A Delsarte–Yudin test of orthogonal simplices with 3, 3, 3 and 3 vertices as a ground state of −r on S⁷

N = 12 classical particles lie on the unit sphere in ℝ⁸, and r is the chord between two. The energy E sums −r over all 66 pairs, and E₀ is its minimum. The candidate is the vertices of regular simplices of 3, 3, 3 and 3 points, centred at 0 in mutually orthogonal subspaces.

Bounds are rounded outwards (lower ones down, upper ones up). Unlike other decimals, differences from a bound (also as percentages) use its printed value.

The simplices contain 12 pairs with inner product −1/2, and the other 54 pairs are orthogonal.

With t = x·y = 1 − r²/2, a pair has f(t) = −(2 − 2t)^(1/2). The zonal polynomials of S⁷ are P₁ = t, P₂ = (8t² − 1)/7, P₃ = (10t³ − 3t)/7, … Decimals are calculated from unrounded values, and then rounded.
t | partners n | f | P₂ | P₃
−1/2 | 2 | −1.732051 | 1/7 | 1/28
0 | 9 | −1.414214 | −1/7 | 0
So E/N = ½ Σ n f = −8.09601. The candidate's structure factors S_k = 1 + Σ n P_k are S₁ = 0, S₂ = 0, S₃ = 15/14, so it's a 2-design. Any configuration's S_k are sums of squares, and for h = Σ c_k P_k,
2E/N = 12c₀ − h(1) + Σ n (f − h) + Σ_(k≥1) c_k S_k.
A bound needs h ≤ f and c₁, c₂, … ≥ 0.

Interpolating f at its own −1/2, −1/2, 0, 0 gives Newton coefficients −1.732051, 0.5773503, 0.1166484, 0.05243228, and h = −1.393078 + 0.7228365 P₁ + 0.1479456 P₂ + 0.03670259 P₃. It proves E₀/N ≥ −8.11568, and misses the candidate by (c₃S₃)/2 ≈ 0.0197.

In an ideal 2-design, the 11 partners would have Σt = −1, Σt² = 1/2. Radau quadrature puts them at −1 and the root of 20t + 1, with weights 0.47, 10.53. The divided differences of f at −1, −1/20, −1/20 are
order 0: −2, −1.449138, −1.449138
order 1: 0.5798551, 0.6900656
order 2: 0.116011
Newton's products expand as
t + 1 = 1 + P₁
(t + 1)(t + 1/20) = 7/40 + (21/20) P₁ + (7/8) P₂
So h = −1.399843 + 0.7016667 P₁ + 0.1015097 P₂. The slack f − h = (t + 1)(t + 1/20)² f⁽³⁾(ξ)/6 is nonnegative, like every derivative of f. Hence E₀/N ≥ (12c₀ − h(1))/2 ≈ (12 × (−1.399843) − (−0.596667))/2, and
−8.10073 ≤ E₀/N ≤ −8.09601.

These bounds differ by 0.00472, which is 1.0% of the 0.455 saved over random positions. Of the slack, 87.5% comes from t = −1/2 and 12.5% from t = 0. The best of 100 numerical descents has the candidate's energy, to 0.01% of the gap, so its optimality is left open here.

Lower degrees give −8.125 (degree 1, contacts at −0.091).